The magnetization curve of the spin-1 Heisenberg AB₂ chain with single-ion anisotropy

Each cell n ∈ ℤ has spins aₙ, bₙ and cₙ of length 1 (ħ = 1), and

H = H₀ − h Sᶻ_total, with H₀ = Σₙ [aₙ·bₙ + aₙ·cₙ + bₙ·aₙ₊₁ + cₙ·aₙ₊₁ − 0.5 [(aᶻₙ)² + (bᶻₙ)² + (cᶻₙ)²]].

Bound M, the ground state's Sᶻ per cell, for h ≥ 0.

Bounds on energies, M and h are rounded outwards (lower ones down, upper ones up). Widths come from the printed bounds.

Let e(h) be the ground-state energy per cell. At h = 3, the translates of

K = a₁·b₁ + a₁·c₁ + b₁·a₂ + c₁·a₂ − 0.25 (aᶻ₁)² − 0.25 (aᶻ₂)² − 0.5 (bᶻ₁)² − 0.5 (cᶻ₁)² − 1.5 aᶻ₁ − 1.5 aᶻ₂ − 3 bᶻ₁ − 3 cᶻ₁

add up to H. The lowest sectors of K begin at −9.3162 for total Sᶻ = 0 (19 states), −9.221 for 1 (16), −8.924 for 2 (10) and −8.058 for 3 (4). So e(3) ≥ −9.317.

Below, L ≤ e comes in the same way from clusters of up to seven spins, with optimized weights. These are separate certificates, which are not printed, and L(3) = −9.239 improves on the bound from K. A matrix-product state with ⟨H₀⟩ ≤ ε and magnetization m (both rounded safely) gives e ≤ U = ε − hm, rounded up. Reversing all spins shows that M ≥ 0 for h > 0. A ground state at h is a trial state at h′, so (h′ − h)M ≤ U(h) − L(h′), and the best h′ on each side gives the last column. A cluster certificate proves M = 3 for h > 5.501.

h | ε | m | U | L | proved M
0 | −6.2253 | 1 | −6.2253 | −6.262 | within ±1.01
0.5 | −6.2253 | 1 | −6.7253 | −6.743 | 0.926 to 1.005
1 | −6.2253 | 1 | −7.2253 | −7.238 | 0.964 to 1.007
1.5 | −6.2253 | 1 | −7.7253 | −7.736 | 0.982 to 1.010
2 | −6.2253 | 1 | −8.2253 | −8.2345 | 0.988 to 1.014
2.5 | −6.2253 | 1 | −8.7253 | −8.735 | 0.991 to 1.028
3 | −6.2253 | 1 | −9.2253 | −9.239 | 0.99 to 1.16
3.5 | −5.2042 | 1.3013 | −9.7587 | −9.803 | 1.03 to 1.66
4 | −3.5077 | 1.7557 | −10.5305 | −10.586 | 1.45 to 2.05
4.5 | −1.9502 | 2.1224 | −11.501 | −11.554 | 1.83 to 2.38
5 | −0.1952 | 2.4919 | −12.6547 | −12.691 | 2.20 to 2.70
5.5 | 2.5 | 2.99999 | −13.99994 | −14.00001 | 2.61 to 3
6 | 2.5 | 3 | −15.5 | −15.5 | 3

The trial energy −6.2253 − h exceeds L(0) by at most 0.0367 and L(3) by at most 0.0137, so 1 − 0.0367/h ≤ M ≤ 1 + 0.0137/(3 − h) in between. For 0.75 ≤ h ≤ 2.25, this keeps M within 0.951 to 1.019, where 1 is 1/3 of saturation. The trial state at h = 0 has, averaged over n, ⟨aᶻₙ⟩ = −0.843, ⟨bᶻₙ⟩ = 0.921, ⟨cᶻₙ⟩ = 0.921, ⟨aₙ·bₙ⟩ = −1.215, ⟨aₙ·cₙ⟩ = −1.215, ⟨bₙ·aₙ₊₁⟩ = −1.215, ⟨cₙ·aₙ₊₁⟩ = −1.215, ⟨(aᶻₙ)²⟩ = 0.871, ⟨(bᶻₙ)²⟩ = 0.928 and ⟨(cᶻₙ)²⟩ = 0.928.

At h = 1.5, the rows 0.5 and 3 give (−6.743 + 7.7253)/1 ≤ M ≤ (−7.7253 + 9.239)/1.5. That interval depends on the cluster (a run of sites in the order a₁, b₁, c₁, a₂, …) as follows.

best of up to three clusters of each length, by the sum of both L | L(0.5) | L(3) | M(1.5) | width, as a part of saturation | time
a₁…a₂ | −7.245 | −9.317 | 0.48 to 1.07 | 20% | 0.04 s
a₁…b₂ | −7.039 | −9.306 | 0.68 to 1.06 | 13% | 0.2 s
a₁…c₂ | −6.788 | −9.289 | 0.93 to 1.05 | 4.0% | 0.4 s
first table (up to 7 spins) | −6.743 | −9.239 | 0.982 to 1.010 | 0.93% | 0.7 s

The rounded table can't prove an exactly flat plateau, but it limits how wide one can be. A state of magnetization M has ⟨H₀⟩ ≥ L + hM for every row of the first table. To be a ground state it must lie at or below every trial energy, which is possible only between the fields listed here for chosen values of M.

M | ⟨H₀⟩ ≥ | lowest h | highest h
0 | −6.262 | 0 | (−6.2253 + 6.262)/1 ≤ 0.04
1 | −6.2345 | 0 | (−5.2042 + 6.2345)/(1.3013 − 1) ≤ 3.42
2 | −2.554 | (−2.554 + 3.5077)/(2 − 1.7557) ≥ 3.90 | (−0.1952 + 2.554)/(2.4919 − 2) ≤ 4.80